Beyond T2 with three-electron density matrices: cyanodiazene (HNNCN), (6e, 6o)

The model geometry is planar Cs, with these bond lengths in Å: N1–N2 1.20; C–N2 1.36; C–N3 1.16; N1–H 1.03. Angles: N2–C–N3 180°, C–N2–N1 122°, H–N1–N2 107°. Dihedral: C–N2–N1–H 180°. H is the Coulomb Hamiltonian of 6 electrons in the 6 natural orbitals of a ¹A′ CASSCF/cc-pVDZ solution, with 11 inner orbitals (11 a′) kept full. This finite model is defined by its integrals in double precision, and its lower bounds say nothing about the continuum.

Orbitals (Cs labels; main atomic weights):
1 (a″): π(C–N); C 2p 45%, N3 2p 36%
2 (a′): in-plane π(C–N3); N3 2p 55%, C 2p 42%
3 (a″): π(N1–N2); N1 2p 43%, N2 2p 37%
4 (a″): π*(N1–N2); N1 2p 46%, N2 2p 31%
5 (a′): in-plane π*(C–N3); C 2p 52%, N3 2p 44%
6 (a″): π*(C–N); C 2p 44%, N3 2p 32%

The determinant Φ with occupations |222000⟩ lies at −201.7146 hartree. E is H's lowest singlet eigenvalue, in millihartree (mEh) from there, and −E will be called the correlation energy. How much of the gap that the two-electron conditions leave do the four three-electron conditions close, and which of them matter?

Energy bounds are rounded outwards (lower ones down, upper ones up). The gaps and percentages that follow come from the printed numbers.

⟨H⟩ is linear in the one- and two-electron density matrices (the moments), so its minimum under conditions that every state obeys is a lower bound, here certified in interval arithmetic. The minimizing moments are called the optimum. With annihilators a, occupations n = a†a and their total N, ⟨B†B⟩ ≥ 0 for any linear combination B of monomials aa (D), a†a† (Q) or a†a (G). For aaa (T1) or a†aa (T2), the three-electron terms cancel in ⟨B†B + BB†⟩ ≥ 0. The moments are spin-invariant, and obey the sum rules ⟨X(N − 6)⟩ = ⟨XS_z⟩ = 0 for X = 1 or a†a.

Full CI (95 ¹A′ functions) gives a state Ψ with the leading weights |222000⟩ 0.894, |220200⟩ 0.031, |202020⟩ 0.016, |121101⟩ 0.012, |112011⟩ 0.010, |112110⟩ 0.0065. Ψ proves E ≤ −121.7760 and is numerically exact, so a lower bound's gap to that is its own slack. With two-electron moments alone:
conditions | E ≥ | gap | gap over −E | seconds
DQG | −126.54 | 4.764 | 3.9% | 0.2
DQG+T1 | −124.11 | 2.334 | 1.9% | 0.3
DQG+T1+T2 | −122.596 | 0.820 | 0.67% | 1.4

T1 and T2 each ask only that a sum of two squares be positive. With three-electron moments as further unknowns, each square can be held positive alone: ⟨B†B⟩ ≥ 0 for B of type aaa (D3) and a†a†a† (Q3), which add up to T1, and a†aa (E3) and a†a†a (F3), which add up to T2. The sum rules, now also with X = a†a†aa, tie the 20 electron triples to the 15 pairs. The unknowns grow from 204 to 1,579, and the new conditions are matrices of these sizes, by spatial symmetry.
operators | a′ | a″
D3, Q3, spin 1/2 | 34 | 36
D3, Q3, spin 3/2 | 12 | 8
E3, F3, spin 1/2 | 104 | 112
E3, F3, spin 3/2 | 46 | 44

Each line below adds some of them to DQG+T1+T2. An eigenvalue is the least value of a condition's mean square over B with coefficients of norm 1, and the last column has those below −10⁻⁵ of the conditions left out, at the optimum found. That optimum is uncertified. Its three-electron moments do not enter ⟨H⟩ and need not be unique, so one violated inequality can sometimes be mended at no cost, even where the whole condition cannot.
added | E ≥ | gap over −E | share of the DQG+T1+T2 gap closed | seconds | eigenvalues
D3 and Q3 | −122.595 | 0.67% | 0.1% | 6.5 | E3 −0.0055, F3 −0.0058
E3 | −121.7877 | 0.0096% | 99% | 8.8 | Q3 −0.00011, F3 −0.00015
F3 | −121.7890 | 0.011% | 98% | 6.8 | D3 −0.00008, Q3 −0.00001, E3 −0.00015
E3 and F3 | −121.7800 | 0.0033% | 99.5% | 8.7 | –
all four | −121.7799 | 0.0032% | 99.5% | 11 | –

With D3 and Q3, the optimum violates F3, for example on orbitals 1 [π(C–N)], 3 [π(N1–N2)] and 6 [π*(C–N)]. Take B₁ = a†₁↑a†₆↑a₃↓, B₂ = a†₃↑a†₆↑a₃↓ and B₃ = a†₁↑a†₃↑a₆↓.
rounded mean of | Ψ | optimum
B₁†B₁ = (1−n₁↑)n₃↓(1−n₆↑) = n₃↓ − n₁↑n₃↓ − n₃↓n₆↑ + n₁↑n₃↓n₆↑ | 0.00818 | 0.00840
B₂†B₂ = (1−n₃↑)n₃↓(1−n₆↑) | 0.00386 | 0.00391
B₃†B₃ = (1−n₁↑)(1−n₃↑)n₆↓ | 0.00094 | 0.00098
B₁†B₂ = −n₃↓(1−n₆↑)a†₃↑a₁↑ | −0.00187 | −0.00188
B₁†B₃ = −(1−n₁↑)a†₃↑a†₃↓a₆↓a₆↑ | 0.00206 | 0.00237
B₂†B₃ = (1−n₃↑)a†₁↑a†₃↓a₆↓a₆↑ | 0.00057 | 0.00134
For B = B₁ + B₂ − 2B₃, the last column gives ⟨B†B⟩ = 0.00840 + 0.00391 + 4×0.00098 − 2×0.00188 − 4×0.00237 − 4×0.00134 = −0.00237, against 0.00154 in Ψ. T2 lets this pass, because the optimum's ⟨BB†⟩ is about 3.4, which makes up for it. Imposing this 3×3 block alone gains next to nothing.

The optima can be compared with Ψ. In this selection, n with no arrow counts both spins, and S is an orbital's spin.
rounded mean of | Ψ | all four | DQG+T1+T2 | DQG
n₁ | 1.941 | 1.941 | 1.939 | 1.935
n₂ | 1.938 | 1.938 | 1.936 | 1.932
n₃ | 1.900 | 1.900 | 1.899 | 1.894
n₄ | 0.105 | 0.105 | 0.105 | 0.111
n₅ | 0.062 | 0.062 | 0.064 | 0.067
n₆ | 0.055 | 0.055 | 0.056 | 0.060
a†₄↑a†₄↓a₃↓a₃↑ | −0.176 | −0.176 | −0.176 | −0.190
a†₅↑a†₅↓a₂↓a₂↑ | −0.133 | −0.133 | −0.134 | −0.140
a†₆↑a†₆↓a₁↓a₁↑ | −0.079 | −0.079 | −0.079 | −0.106
S₂·S₅ | −0.015 | −0.015 | −0.015 | −0.016
S₄·S₆ | −0.014 | −0.014 | −0.014 | −0.008

So −121.7799 ≤ E ≤ −121.7760. The three-electron conditions divide the gap by about 0.820/0.0039 = 210, for 7.9 times the run time.